How much frustration a ferromagnet on a six-coordinated hexagonal net survives, J = (−1, J₂, −1)

Spins 1/2 sit on an infinite six-coordinated hexagonal net. Its 3D cell has six sites (A1 to A6), and A6(1,1,0) is A6 shifted by (1,1,0) cells. Each cell's 18 bonds form three symmetry classes:
class 1, J₁ = −1: A1–A2, A1–A6(1,1,0), A2–A6(1,1,0), A3–A4, A3–A5(−1,0,0), A4–A5(−1,0,0) (making triangles)
class 2, J₂ > 0: A1–A4(0,1,0), A1–A4(0,1,1), A2–A3(0,−1,0), A2–A3(0,−1,1), A5–A6, A5–A6(0,0,−1) (making chains)
class 3, J₃ = −1: A1–A3, A1–A3(0,0,1), A2–A5, A2–A5(0,0,1), A4–A6, A4–A6(0,0,−1) (making chains)
H = Σ J Sᵢ·Sⱼ counts each bond once, with ħ = 1. Bound J₂*, the largest J₂ at which the fully polarized state is a ground state.

Bounds are rounded outwards (lower ones down, upper ones up). Gaps and percentages come from the printed bounds.

Let p₁, p₂, p₃ average the singlet projector Π = 1/4 − S·S by class. A cell's energy exceeds the polarized state's by 6p₁ − 6J₂p₂ + 6p₃. Three spins obey aΠ₁₂ + bΠ₂₃ ≥ Π₁₃/(1/a + 1/b) for a, b > 0, like conductances in series. The path A1–A3(0,0,1)–A5(−1,0,1)–A2(−1,0,0)–A6(0,1,0)–A4(0,1,0) spans a class-2 bond. Sharing each ferromagnetic coupling among that path's symmetry copies gives 1/2 to each of its two class-1 bonds and 1/3 to each of its three class-3 bonds. So J₂* ≥ 1/(2 × 2 + 3 × 3) = 1/13.

To test magnons of long wavelength, tilt the spins by small angles proportional to u = 0, 1, −1, −2, 0, −4 on A1, A2, A3, A4, A5, A6, growing by 0, 6 and 0 per cell along the axes. A bond's Π is then proportional to (Δu)², and by class Σ(Δu)² is 4 × 1² + 2 × 2² = 12, 4 × 4² + 2 × 8² = 192 and 4 × 1² + 2 × 2² = 12. So J₂* ≤ (12 + 12)/192 = 1/8 = 0.125.

A search for compact bound states of two, three or four magnons found none that beats one magnon.

Spread the coefficients of 6p₁ − 6J₂p₂ + 6p₃ over a cluster to make an operator W, perhaps with added terms whose weights cancel over equivalent places. If W ≥ 0, then summing its symmetry copies shows that no state lies below the polarized one, so J₂* ≥ J₂. Here are five of 38 clusters tried with tuned weights, each the best trade-off of bound and simplicity in its size range, except IV, picked as a weaker contrast:
I, a hexagon with two of its 20 neighbours: A1, A2, A5, A6, A4, A3, A2(0,0,−1), A4(0,0,1)
II, a hexagon with three of its 20 neighbours: A1, A2, A5, A2(0,0,−1), A1(0,0,−1), A3, A4, A6, A6(0,0,−1)
III, a hexagon with six of its 18 neighbours: A1, A3, A2(0,1,0), A5(0,1,0), A6(0,1,0), A4(0,1,0), A1(0,1,0), A2(−1,0,0), A3(0,1,0), A5(−1,0,0), A4(1,1,0), A6(1,1,0)
IV, a hexagon with seven of its 20 neighbours: A1, A2, A5, A2(0,0,−1), A1(0,0,−1), A3, A4, A5(−1,0,0), A6, A6(0,0,−1), A6(1,1,0), A6(1,1,−1), A3(1,0,0)
V, a hexagon with eight of its 22 neighbours: A1, A3, A2(0,1,−1), A5(0,1,0), A6(0,1,0), A4(0,1,1), A2(0,1,0), A4(0,1,0), A5(0,1,1), A6(0,1,−1), A2(−1,0,0), A4(1,1,0), A5(−1,0,0), A6(1,1,0)
The table has the best J₂ at which a search by Newton's method certified each, to 0.001, with the number of free weights in brackets.
cluster | sites | equal weights | tuned weights | added pair terms | added four-site terms | gap relative to 0.125 | seconds
I | 8 | 0.052 | 0.076 (2) | 0.076 (4) | 0.076 (10) | 39% | 0.7
II | 9 | 0.074 | 0.076 (3) | 0.076 (9) | 0.076 (27) | 39% | 0.3
III | 12 | 0.101 | 0.103 (1) | none free | not run | 18% | 0.9
IV | 13 | 0.052 | 0.076 (8) | 0.090 (26) | not run | 28% | 11
V | 14 | 0.033 | 0.082 (8) | 0.108 (28) | not run | 14% | 39

At J₂ = 0.1, number the sites of III from 1 to 12 and share out these weights evenly:
Π, class 1, total 6: 6 over 1–12, 2–10, 3–7, 4–11, 5–8, 6–9
Π, class 2, total −0.6: −0.6 over 1–6, 2–3, 4–5
Π, class 3, total 6: 3.5 over 1–2, 3–4, 5–6; 2.5 over 7–9, 8–10, 11–12
Interval Cholesky factorization proves W ≥ 0.011 outside the polarized multiplet, where it vanishes, so J₂* ≥ 0.1. The table's 0.103 comes from a separate certificate at that J₂, with the weights tuned to seven decimals.

The best lower bound is the table's entry for V with added pair terms, whose certificate isn't printed. So 0.108 ≤ J₂* ≤ 0.125. Cluster V closes 65% of the distance from 1/13 to 0.125. No state tried beats the single magnon's 0.125, but the bounds leave room for one.